Frustrating spins 1/2 on a polyhedron of 1 triangle, 6 quadrilaterals and 3 pentagons

All 13 sites have spin s = 1/2. H = Σ J Sᵢ·Sⱼ over 21 bonds:
J = 1 on 1–10, 2–3, 3–4, 3–7, 5–11, 6–9, 8–9, 10–13, 11–12
J = −1 on 1–2, 2–13, 4–5, 4–12, 6–7, 7–8, 9–10, 9–11, 10–11
J = x on 1–8, 5–6, 12–13
As x rises from 0, bound the first point x* at which the ground state's total spin changes.

Bounds are rounded outwards (lower ones down, upper ones up), and the intercepts and slopes of the states' lines are rounded up. Percentages come from the printed bounds.

Write H = A + xB. For x ≤ 0, Lieb–Mattis applies to the sublattices {1,2,4…8,12,13} and {3,9,10,11}, of spins 9×1/2 = 9/2 and 4×1/2 = 2, so S = 5/2. Let E be the lowest energy with S = 5/2, and F that of the other 6 sectors. Certified diagonalization (0.2 s) gives, at x = 0:
S | multiplets | energy ≥ | slope ⟨B⟩ ≤
1/2 | 429 | −5.019 | −0.251
3/2 | 572 | −5.370 | 0.054
5/2 | 429 | −5.731 | 0.623
7/2 | 208 | −4.599 | 0.707
9/2 | 65 | −3.307 | 0.749
11/2 | 12 | −1.877 | 0.751
The one sector left out has energy ≥ −0.001.

Split B into solvable pieces:
  S₁·S₈ ≥ −(1/2)×(1/2 + 1) = −0.75; likewise S₅·S₆ and S₁₂·S₁₃
So B ≥ −3×0.75 = −2.25. By Weyl, F ≥ −5.37 − 2.25x while E's state at x = 0 gives E ≤ −5.73 + 0.623x, so x* ≥ 0.36/2.873 ≥ 0.125.

E and F are concave, so they lie above their chords and below their states' lines ⟨A⟩ + x⟨B⟩. The spin holds while one of E's lines is under F's chords, and has changed once one of F's lines is under E's chords. A coarse scan first finds the spin changed at x = 1, so start there.
x = 1: E ≥ −5.203 with line −5.532 + 0.33x, and F ≥ −5.649 (S = 1/2) with line −4.668 − 0.98x.
  −5.73 + 0.623x minus F's chord is −0.36 at 0 and 0.542 at 1, so x* ≥ 1×0.36/0.902 ≥ 0.39.
  −4.668 − 0.98x minus E's chord is 1.063 at 0 and −0.445 at 1, so x* ≤ 1×1.063/1.508 ≤ 0.71.
x = 0.5: E ≥ −5.436 with line −5.709 + 0.55x, and F ≥ −5.417 (S = 3/2) with line −5.296 − 0.239x.
  [0, 0.5] is safe: at worst, at 0.5, −5.434 < −5.417.
  −5.709 + 0.55x minus F's chord is −0.017 at 0.5 and 0.49 at 1, so x* ≥ 0.5 + 0.5×0.017/0.507 ≥ 0.516.
  −5.296 − 0.239x minus E's chord is 0.0205 at 0.5 and −0.332 at 1, so x* ≤ 0.5 + 0.5×0.0205/0.3525 ≤ 0.530.
x = 0.535: E ≥ −5.416 with line −5.7058 + 0.542x, and F ≥ −5.4249 (S = 3/2) with line −5.2854 − 0.2606x.
  −5.7058 + 0.542x minus F's chord is −0.0178 at 0.5 and 0.00907 at 0.535, so x* ≥ 0.5 + 0.035×0.0178/0.02687 ≥ 0.5231.
  −5.2854 − 0.2606x minus E's chord is 0.0203 at 0.5 and −0.008821 at 0.535, so x* ≤ 0.5 + 0.035×0.0203/0.029121 ≤ 0.5244.

So 0.5231 ≤ x* ≤ 0.5244. The width is 0.25% of the lower end, and Weyl's bound reached 24% of that end. To first order in x, S = 3/2 would cross at (−5.37 + 5.731)/(0.623 − 0.054) ≈ 0.634. Classical spins start to cant near 0.538. Further diagonalization finds a ground state with S = 3/2 at x = 0.526; S = 1/2 at x = 1, 1.5, 2, 3, 5 and 10.